Proving Temple's hypothesis for ¹A₁, ³E and ¹E in two electrons on charges 3/2, 3/2, 3/2, 3/2 and 1 (centred tetrahedron, R = 1.5 bohr)

Two electrons move in the continuum around fixed point charges: X(2), X(3), X(4) and X(5) form a regular tetrahedron, at a distance R from X(1) at its centre, where R = 1.5. In atomic units Ĥ = h₁ + h₂ + 1/r₁₂, with h = −∇²/2 − (3/2)/r_X(1) − (3/2)/r_X(2) − (3/2)/r_X(3) − (3/2)/r_X(4) − 1/r_X(5). Energies omit the Coulomb energy among the centres, (3/2)/1.5 + 3·(9/4)/1.5 + 3·(3/2)/2.4495 + 3·(9/4)/2.4495 ≈ 10.093. The point group is C3v, with X(1) at (0, 0, 0.11), X(2) at (0.71, 1.22, −0.39) and X(5) at (0, 0, 1.61) and the others placed by symmetry. In each of the sectors ¹A₁ (totally symmetric), ³E (transforming like x) and ¹E, the levels are E₀ ≤ E₁ ≤ …, with each multiplet counted once. How much repulsion must a bound on E₁ keep for Temple's inequality to bound E₀?

Bounds are rounded outwards (lower ones and ρ down, upper ones up). Gaps and widths come from the printed numbers, and the gaps are rounded up.

For a normalized ψ of K symmetrized correlated Gaussians, λ = ⟨Ĥ⟩ is an upper bound and r = (Ĥ − λ)ψ is the residual. If λ < ρ ≤ E₁, then (Ĥ − E₀)(Ĥ − ρ) ≥ 0, which gives Temple's E₀ ≥ λ − ‖r‖²/(ρ − λ). Even with half its kinetic energy, h is certified to stay above −6.3. So with T the electrons' kinetic energy and any s > 0, Ĥ + c ≥ (T + s)/2 for c = 12.6 + s/2. Dividing the product by Ĥ + c discounts the residual's short wavelengths, and gives the weighted bound E₀ ≥ λ − μ(ρ + c)/(ρ − λ) for a certified μ ≥ 2⟨r|(T + s)⁻¹|r⟩. Both norms are rounded up far enough to cover the rounding of λ.

The states of h below −1.22 are counted by the eigenvalues above 1 of its Birman–Schwinger kernel. Expanding that in 1425 Sturmians, with a bound on the rest, shows that eigenvalue number 27 is at most 0.962, so there are only 26: 9×a₁ + 8×e + a₂. Gaussian orbitals |i⟩ approximate those, and e + a₁ more, marked °, allow for correlation. Bounds on their residuals prove h ≥ Σ eᵢ|i⟩⟨i| − 1.22(1 − P), where P projects on all 29. These are the main ones used below, with their radius about the centre of charge, their mean inverse distance from each kind of centre (which shows where they sit) and their e:

orbital | √⟨r²⟩ | ⟨1/r_X(1)⟩ | ⟨1/r_X(2)⟩ | ⟨1/r_X(5)⟩ | e
1a₁ | 1.02 | 1.56 | 0.71 | 0.62 | −4.790
1e | 1.58 | 0.73 | 0.85 | 0.45 | −3.630
2a₁ | 1.61 | 0.85 | 0.64 | 0.84 | −3.320
3a₁ | 1.84 | 0.99 | 0.59 | 0.73 | −2.855
2e | 2.0 | 0.62 | 0.58 | 0.48 | −2.394
3e | 2.2 | 0.54 | 0.49 | 0.49 | −2.135
4e | 2.9 | 0.48 | 0.43 | 0.35 | −1.829
5a₁ | 2.9 | 0.47 | 0.44 | 0.42 | −1.793
6a₁ | 2.9 | 0.47 | 0.42 | 0.51 | −1.733
7e | 3.6 | 0.36 | 0.35 | 0.30 | −1.353
9e° | 2.7 | 0.75 | 0.70 | 0.43 | −0.866

Without repulsion a configuration has its bare energy, the sum of its e. A state with an electron outside P is only known to lie above −4.790 − 1.22 = −6.010, a ceiling on every bound from these orbitals. Bazley's projection restores part of the repulsion: by Cauchy–Schwarz, 1/r₁₂ is at least the operator that is (Q r₁₂ Q)⁻¹ on a set Q of configurations and 0 elsewhere, so that replacement lowers every level. A bound is set either by an eigenvalue of the matrix inside Q or by something left outside. Q starts from the lowest two configurations. Each later step adds the lowest one outside if that holds the bound down, and otherwise the one that gains most at that step. The first few give a certificate: with their bare energies D on a diagonal and a rounded matrix M ≥ Q r₁₂ Q, completing squares in D + M⁻¹ − x leaves as many negative ones as there are eigenvalues below x. That is done with the exact M⁻¹ and shown rounded, without terms under 0.0005, and rounding M and x can leave it a little below the table's row for the same configurations. The conclusions use each table's last row, and not these short certificates. Each table also shows how far below λ the two bounds on E₀ fall with that ρ, rounded up.

¹A₁ has 10·11/2 (a₁⊗a₁) + 9·10/2 (e⊗e) + 1·2/2 (a₂⊗a₂) = 101 configurations. With K = 128 (75 s), λ = −8.675250, ‖r‖² = 0.0810, s = 2, c = 13.6 and μ = 2.12×10⁻⁵.

added to Q | its bare energy | ρ set by | ρ | ρ − λ | Temple gap | weighted gap
nothing |  | 1a₁ 2a₁ | −8.110 | 0.565250 | 0.144 | 0.000206
(1a₁)² | −4.790 − 4.790 = −9.580 | 1a₁ 2a₁ | −8.110 | 0.565250 | 0.144 | 0.000206
1a₁ 2a₁ | −4.790 − 3.320 = −8.110 | 1a₁ 3a₁ | −7.645 | 1.030250 | 0.0787 | 0.000123
1a₁ 3a₁ | −4.790 − 2.855 = −7.645 | Q's matrix | −7.479 | 1.196250 | 0.0678 | 0.000109
1a₁ 5a₁ | −4.790 − 1.793 = −6.583 | Q's matrix | −7.467 | 1.208250 | 0.0671 | 0.000108
(2a₁)² | −3.320 − 3.320 = −6.640 | Q's matrix | −7.461 | 1.214250 | 0.0668 | 0.000108
1a₁ 6a₁ | −4.790 − 1.733 = −6.523 | Q's matrix | −7.455 | 1.220250 | 0.0664 | 0.000107
all 101 |  | Q's matrix | −7.426 | 1.249250 | 0.0649 | 0.000105

Dropping the repulsion already gives ρ > λ. For the first three, with x = −7.48:

rows of M | rows of M⁻¹, to four decimals | diagonal of D + M⁻¹ − x
1.315  −0.166  −0.408 | 0.8271  0.0835  0.1808 | −1.2729
−0.166  1.616  0.013 | 0.0835  0.6273  0.0139 | −0.0027
−0.408  0.013  1.860 | 0.1808  0.0139  0.5772 | 0.4122

The quadratic form is about −1.273(v₁ − 0.066v₂ − 0.142v₃)² + 0.438(v₃ + 0.059v₂)² + 0.0012v₂². Outside Q nothing is below (1e)² at −7.260, so E₁ ≥ −7.48, against the table's −7.479.

³E has 10·9 (a₁⊗e) + 9·8/2 (e⊗e) + 9·1 (e⊗a₂) = 135 configurations. With K = 128 (76 s), λ = −7.853973, ‖r‖² = 0.134, s = 2, c = 13.6 and μ = 4.93×10⁻⁵.

added to Q | its bare energy | ρ set by | ρ | ρ − λ | Temple gap | weighted gap
nothing |  | 1a₁ 2e | −7.184 | 0.669973 | 0.201 | 0.000473
1a₁ 1e | −4.790 − 3.630 = −8.420 | 1a₁ 2e | −7.184 | 0.669973 | 0.201 | 0.000473
1a₁ 2e | −4.790 − 2.394 = −7.184 | 1e 2a₁ | −6.950 | 0.903973 | 0.149 | 0.000363
1e 2a₁ | −3.630 − 3.320 = −6.950 | 1a₁ 3e | −6.925 | 0.928973 | 0.145 | 0.000355
1a₁ 3e | −4.790 − 2.135 = −6.925 | Q's matrix | −6.705 | 1.148973 | 0.117 | 0.000296
1a₁ 7e | −4.790 − 1.353 = −6.143 | Q's matrix | −6.697 | 1.156973 | 0.116 | 0.000295
1a₁ 9e° | −4.790 − 0.866 = −5.656 | Q's matrix | −6.694 | 1.159973 | 0.116 | 0.000294
all 135 |  | Q's matrix | −6.675 | 1.178973 | 0.114 | 0.000290

Dropping the repulsion already gives ρ > λ. For the first three, with x = −6.706:

rows of M | rows of M⁻¹, to four decimals | diagonal of D + M⁻¹ − x
1.953  −0.026  −0.155 | 0.5149  0.0061  0.0353 | −1.1991
−0.026  2.088  0.018 | 0.0061  0.4790  −0.0034 | 0.0010
−0.155  0.018  2.258 | 0.0353  −0.0034  0.4453 | 0.2013

The quadratic form is about −1.199(v₁ − 0.005v₂ − 0.029v₃)² + 0.202(v₃ − 0.016v₂)² + 0.0010v₂². Outside Q nothing is below 1a₁ 3e at −6.925, so E₁ ≥ −6.925.

¹E has 10·9 (a₁⊗e) + 9·10/2 (e⊗e) + 9·1 (e⊗a₂) = 144 configurations. With K = 128 (75 s), λ = −7.679638, ‖r‖² = 0.149, s = 2, c = 13.6 and μ = 6.74×10⁻⁵.

added to Q | its bare energy | ρ set by | ρ | ρ − λ | Temple gap | weighted gap
nothing |  | (1e)² | −7.260 | 0.419638 | 0.356 | 0.001019
1a₁ 1e | −4.790 − 3.630 = −8.420 | (1e)² | −7.260 | 0.419638 | 0.356 | 0.001019
(1e)² | −3.630 − 3.630 = −7.260 | 1a₁ 2e | −7.184 | 0.495638 | 0.301 | 0.000873
1a₁ 2e | −4.790 − 2.394 = −7.184 | 1e 2a₁ | −6.950 | 0.729638 | 0.205 | 0.000615
1e 2a₁ | −3.630 − 3.320 = −6.950 | 1a₁ 3e | −6.925 | 0.754638 | 0.198 | 0.000597
1a₁ 3e | −4.790 − 2.135 = −6.925 | Q's matrix | −6.777 | 0.902638 | 0.166 | 0.000510
1e 4e | −3.630 − 1.829 = −5.459 | Q's matrix | −6.768 | 0.911638 | 0.164 | 0.000506
all 144 |  | Q's matrix | −6.744 | 0.935638 | 0.160 | 0.000494

Dropping the repulsion already gives ρ > λ. For the first three, with x = −6.774:

rows of M | rows of M⁻¹, to four decimals | diagonal of D + M⁻¹ − x
1.562  −0.312  0.123 | 0.6619  0.0982  −0.0268 | −0.9841
−0.312  2.027  −0.276 | 0.0982  0.5172  0.0645 | 0.0312
0.123  −0.276  2.025 | −0.0268  0.0645  0.5043 | 0.0943

The quadratic form is about −0.984(v₁ − 0.100v₂ + 0.027v₃)² + 0.0950(v₃ + 0.651v₂)² + 0.0008v₂². Outside Q nothing is below 1e 2a₁ at −6.950, so E₁ ≥ −6.95.

Below, E₀ is enclosed by λ and the smallest gap. Separate Ritz calculations bound E₁ from above. The width of E₀'s enclosure is given relative to the ionization energy (the ion's ground energy, from a separate trial function, less this level's upper bound: −4.789 + 8.675 = 3.886 for ¹A₁, −4.789 + 7.853 = 3.064 for ³E, −4.789 + 7.679 = 2.890 for ¹E).

sector | leading configurations of E₀ → E₁ (uncertified) | E₀ | width | E₁ | E₁ − E₀
¹A₁ | (1a₁)² (95%) → 1a₁ 2a₁ (92%) | [−8.675355, −8.675250] | 0.0027% | [−7.426, −7.362] | [1.249, 1.314]
³E | 1a₁ 1e (99%) → 1a₁ 2e (97%) | [−7.854263, −7.853973] | 0.0095% | [−6.675, −6.651] | [1.178, 1.204]
¹E | 1a₁ 1e (95%) → (1e)² (61%) | [−7.680132, −7.679638] | 0.017% | [−6.744, −6.714] | [0.935, 0.967]

The second Ritz value of ψ's Gaussians, −7.350 in ¹A₁, −6.531 in ³E and −6.663 in ¹E, is above E₁ and would be a false ρ. The lowest triplet is ³E, as the same methods give ³A₁ ≥ −7.555 and ³A₂ ≥ −6.802.